Bounds on the magnetization of the ionic Hubbard model on a chain with four-rings and four sites per cell at n = 1

Spin-½ electrons move on an infinite one-dimensional lattice with sites A, B, C and D in each cell. Each cell's bonds, with the far end's cell offset in brackets, are of three types:
  α: A–C, A–C(1)
  β: B–D, B–D(1)
  γ: C–D, C–D(1)
Coordination numbers are 2 for A and B, and 4 for C and D.

  H = −Σ_bonds t T_ij + Σ_sites [(U/2) q_i² + ε q_i],

with T_ij = Σ_σ (c†_iσ c_jσ + h.c.) and q_i = n_i − 1. Here t = 1 and U = 8; ε = −1 on A and D; ε = 1 on B and C. There is n = 1 electron per site. Let m be twice the total Sᶻ per site, and e(m) the lowest energy per site at that m. How large can m be in a ground state, with and without a field term −b m?

Bounds are rounded outwards (lower ones down, upper ones up), the lines' intercepts down and trial values Φ up; a tiny safety margin can shift even round values. Percentages come from the printed numbers, and the percentage of saturation is rounded up.

Lower bounds come from Anderson's argument. In a symmetry-averaged state equivalent terms have equal means, so one cell of H − μ Σ q_i − 2bSᶻ has the same mean as any cluster operator h with the same total coefficient for each type of term. That mean is at least the lowest level of h over all particle numbers. The coefficients are optimized on the sites A0 B0 C0 D1, and then on A0 B0 C0 D0 B1 C1 D1, there with T_ij and S_i·S_j allowed on further pairs (S_i the spin at i), in 4 s a point. Sites are named by position, so B1 is site B of cell 1. Upper bounds are from matrix-product states of bond dimension up to 56. The gap between the two is given relative to the energy 0.434 that the lowest trial state gains over uncorrelated sites, filled at random so as to minimize just the on-site terms. These have energy 0.

At m = 1/4, with sites numbered from 1 as listed, the coefficients on four sites, at μ = 0 and b = 0.564, round to
  h = −2 T_13 − 2 T_24 − 2 T_34 + 4 q_1² + 4 q_2² + 4 q_3² + 4 q_4² − q_1 + q_2 + q_3 − q_4 − 1.128 Sᶻ_1 − 1.128 Sᶻ_2 − 1.128 Sᶻ_3 − 1.128 Sᶻ_4.
With 0, 1, 2, … electrons the lowest levels are about 16.00, 8.05, 1.90, −2.12, −4.037, −2.12, 1.90, 8.05, 16.00. The proved minimum gives e ≥ [−4.0372 + 0.564]/4 ≥ −0.869.

At m = 5/6, the coefficients on four sites, at μ = 0 and b = 1.455, round to
  h = −2 T_13 − 2 T_24 − 2 T_34 + 4 q_1² + 4 q_2² + 4 q_3² + 4 q_4² − q_1 + q_2 + q_3 − q_4 − 2.91 Sᶻ_1 − 2.91 Sᶻ_2 − 2.91 Sᶻ_3 − 2.91 Sᶻ_4.
The levels are about 16.00, 7.16, 0.11, −3.75, −5.820, −3.75, 0.11, 7.16, 16.00. The proved minimum gives e ≥ [−5.8201 + 1.455 × 10/3]/4 ≥ −0.243.

The table's other lower bounds, including all those on 7 sites, come from separate certificates that are not shown. Unless stated otherwise, what follows uses the better lower bound in each row. Full polarization is m = 1. Each certificate holds at every m, as a line of slope b below e(m).
m | lower bound, 4 sites | lower bound, 7 sites | upper bound | gap | the better bound's line
0 | −1.010 | −0.535 | −0.434 | 23% | −0.535
1/4 | −0.869 | −0.502 | −0.408 | 22% | −0.577 + 0.3m
1/2 | −0.728 | −0.410 | −0.339 | 16% | −0.643 + 0.466m
2/3 | −0.486 | −0.322 | −0.264 | 13% | −0.728 + 0.609m
3/4 | −0.364 | −0.259 | −0.210 | 11% | −1.035 + 1.034m
5/6 | −0.243 | −0.173 | −0.146 | 6.2% | −1.035 + 1.034m
The fully polarized state is a single product state, with e(1) = 0 exactly.

Without a field, no line may lie above a trial energy at the ground state's m. Here the state with m = 0 reaches −0.434, so m ≤ (−0.434 + 0.643)/0.466 ≤ 0.45. That is 45% of saturation at most. By convexity and spin reversal e(0) is the minimum, so full polarization costs at least 0.000 + 0.434 = 0.434 and at most 0.000 + 0.535 = 0.535 per site. To beat the state with m = 5/6, saturation needs b ≥ (0.000 + 0.146)/(1/6) ≥ 0.876.

In a field, m minimizes e − bm. A line a + sm and a trial value Φ of e − bm then require a + (s − b)m ≤ Φ.
  At b = 0.2 the state with m = 1/4 reaches −0.458, so m ≤ (−0.458 + 0.728)/(0.609 − 0.2) ≤ 0.67.
  At b = 0.4 the state with m = 1/2 reaches −0.539, so m ≥ (−0.539 + 0.535)/(0 − 0.4) ≥ 0.01 and m ≤ (−0.539 + 1.035)/(1.034 − 0.4) ≤ 0.79.
  At b = 0.6 the state with m = 2/3 reaches −0.664, so m ≥ (−0.664 + 0.577)/(0.3 − 0.6) ≥ 0.29 and m ≤ (−0.664 + 1.035)/(1.034 − 0.6) ≤ 0.86.
  At b = 0.8 the state with m = 5/6 reaches −0.812, so m ≥ (−0.812 + 0.643)/(0.466 − 0.8) ≥ 0.50 and m ≤ (−0.812 + 1.035)/(1.034 − 0.8) ≤ 0.96.

Convexity also brackets the field that holds a given m between chords (lower limits under 0.01 are left out):
  m = 1/4: b ≤ (−0.264 + 0.502)/(5/12) ≤ 0.58
  m = 1/2: b ≥ (−0.410 + 0.434)/0.5 ≥ 0.04 and b ≤ (−0.146 + 0.410)/(1/3) ≤ 0.80
  m = 2/3: b ≥ (−0.322 + 0.408)/(5/12) ≥ 0.20 and b ≤ (0.000 + 0.322)/(1/3) ≤ 0.97
  m = 3/4: b ≥ (−0.259 + 0.339)/0.25 ≥ 0.32 and b ≤ (0.000 + 0.259)/0.25 ≤ 1.04
  m = 5/6: b ≥ (−0.173 + 0.264)/(1/6) ≥ 0.54 and b ≤ (0.000 + 0.173)/(1/6) ≤ 1.04